Quantum Max Cut on a graph with 9 vertices and 12 edges

On 9 qubits, hᵢⱼ = (1 − SWAPᵢⱼ)/2 projects on a singlet. Bound the top eigenvalue λ of Σ hᵢⱼ over the 12 edges 1–2, 1–5, 2–3, 2–7, 3–4, 4–5, 4–8, 4–9, 5–6, 6–7, 7–8, 8–9.

Bounds are rounded outwards (lower ones down, upper ones up). Percentages come from the printed bounds, and the share of λ that the matching achieves is rounded down.

Any state's score bounds λ from below. A maximum cut, {1,3,5,7,9} | {2,4,6,8}, misses 1–5, 4–8, and scores 10/2 as a product state. Singlets on the matching 2–3, 4–9, 5–6, 7–8 leave 1/4 on the other edges, and score 4 + 8/4 = 6.

From above, a star of d edges has Σh ≤ (d+1)/2, so the positive parts of 2⟨h⟩ − 1 form a fractional matching. Its dual, yᵢ + yⱼ ≥ 1 with y = 1/2 on every vertex, gives λ ≤ (12 + 4.5)/2 = 8.25.

Squares of Hermitian operators are nonnegative, and expand by h² = h and {hᵢⱼ, hᵢₖ} = (hᵢⱼ + hᵢₖ − hⱼₖ)/2.
  (3 − 2(h₁₂ + h₁₅))² = 9 − 6(h₁₂ + h₁₅) − 2h₂₅, weight 8
  (7 − 5h₁₂ − 3h₂₃ − 2h₂₇)² = 49 − 32.5h₁₂ − 22.5h₂₃ − 16h₂₇ − 7.5h₁₃ − 5h₁₇ − 3h₃₇, weight 8
  (4 − 2h₂₃ − 3h₃₄)² = 16 − 9h₂₃ − 12h₃₄ − 3h₂₄, weight 14
  (6 − 5h₃₄ − 3h₄₅)² = 36 − 27.5h₃₄ − 19.5h₄₅ − 7.5h₃₅, weight 5
  (8 − 4h₁₅ − 3h₄₅ − 5h₅₆)² = 64 − 32h₁₅ − 25.5h₄₅ − 37.5h₅₆ − 6h₁₄ − 10h₁₆ − 7.5h₄₆, weight 8
  (7 − 2h₂₇ − 4(h₆₇ + h₇₈))² = 49 − 16h₂₇ − 28(h₆₇ + h₇₈) − 4(h₂₆ + h₂₈) − 8h₆₈, weight 11
  (3 − 2(h₄₈ + h₄₉ + h₈₉))² = 9 − 6(h₄₈ + h₄₉ + h₈₉), weight 51
The weighted sum is ≥ 0, with constant 8×9 + 8×49 + 14×16 + 5×36 + 8×64 + 11×49 + 51×9 = 2378. Dropping non-edges, each coefficient of −h should reach 306:
  1–2: 8×6 + 8×32.5 = 308
  1–5: 8×6 + 8×32 = 304, short by 2
  2–3: 8×22.5 + 14×9 = 306
  2–7: 8×16 + 11×16 = 304, short by 2
  3–4: 14×12 + 5×27.5 = 305.5, short by 0.5
  4–5: 5×19.5 + 8×25.5 = 301.5, short by 4.5
  4–8: 51×6 = 306
  4–9: 51×6 = 306
  5–6: 8×37.5 = 300, short by 6
  6–7: 11×28 = 308
  7–8: 11×28 = 308
  8–9: 51×6 = 306
Since h ≤ 1, λ ≤ (2378 + 15)/306 < 7.8203.

Diagonalization certifies 6.95386 ≤ λ ≤ 6.95387. Measured from the lower end, the stars are 19% off and these squares 12%. At level k of a hierarchy, a semidefinite program finds the best sum of squares of degree-k polynomials in Paulis or swaps:
  Pauli level 1 (36 moments): λ ≤ 9.6240, 38% off
  swap level 1 (414 moments): λ ≤ 7.2159, 3.8% off
  Pauli level 2 (414 moments, 0.1 s): λ ≤ 7.0581, 1.5% off
  swap level 1 plus products of two edges (1091 moments, 0.7 s): λ ≤ 6.95387, <0.001% off

Uncertified ⟨h⟩ at swap level 1 (in brackets, the top eigenstate): 0.64 (0.55) on 1–2, 0.57 (0.45) on 1–5, 0.65 (0.70) on 2–3, 0.56 (0.56) on 2–7, 0.70 (0.63) on 3–4, 0.57 (0.59) on 4–5, 0.21 (0.10) on 4–8, 0.57 (0.62) on 4–9, 0.72 (0.77) on 5–6, 0.61 (0.55) on 6–7, 0.71 (0.71) on 7–8, 0.70 (0.74) on 8–9. The relaxation puts 12.113 on the 36 pairs within {1…9}, where a total spin ≥ 1/2 allows (9 − 1)(9 + 3)/8 = 12. That constraint alone gives 7.2100, closing 2% of the gap. Summed before rounding, the relaxation puts 3.135 on 1–2, 1–5, 2–3, 3–4, 4–5, whose top eigenvalue is ≈ 3.118. That constraint alone gains almost nothing.

Total spin 9/2 scores 0. For each lower total spin S, the top eigenvalue, and its bound from swap level 1 with ⟨hS²⟩ = S(S+1)⟨h⟩ imposed:
  S = 7/2, irrep [8,1], dimension 9 − 1 = 8: 2.699; bound 2.718
  S = 5/2, irrep [7,2], dimension 36 − 9 = 27: 4.955; bound 5.060
  S = 3/2, irrep [6,3], dimension 84 − 36 = 48: 6.192; bound 6.535
  S = 1/2, irrep [5,4], dimension 126 − 84 = 42: 6.954; bound 7.201
Only S = 1/2 has a bound reaching λ.

By the printed squares alone, the matching achieves 6/7.8203 ≥ 76.7% of λ. With an integral matching the star formula would read (12 + 4)/2 = 8, and the squares prove that too.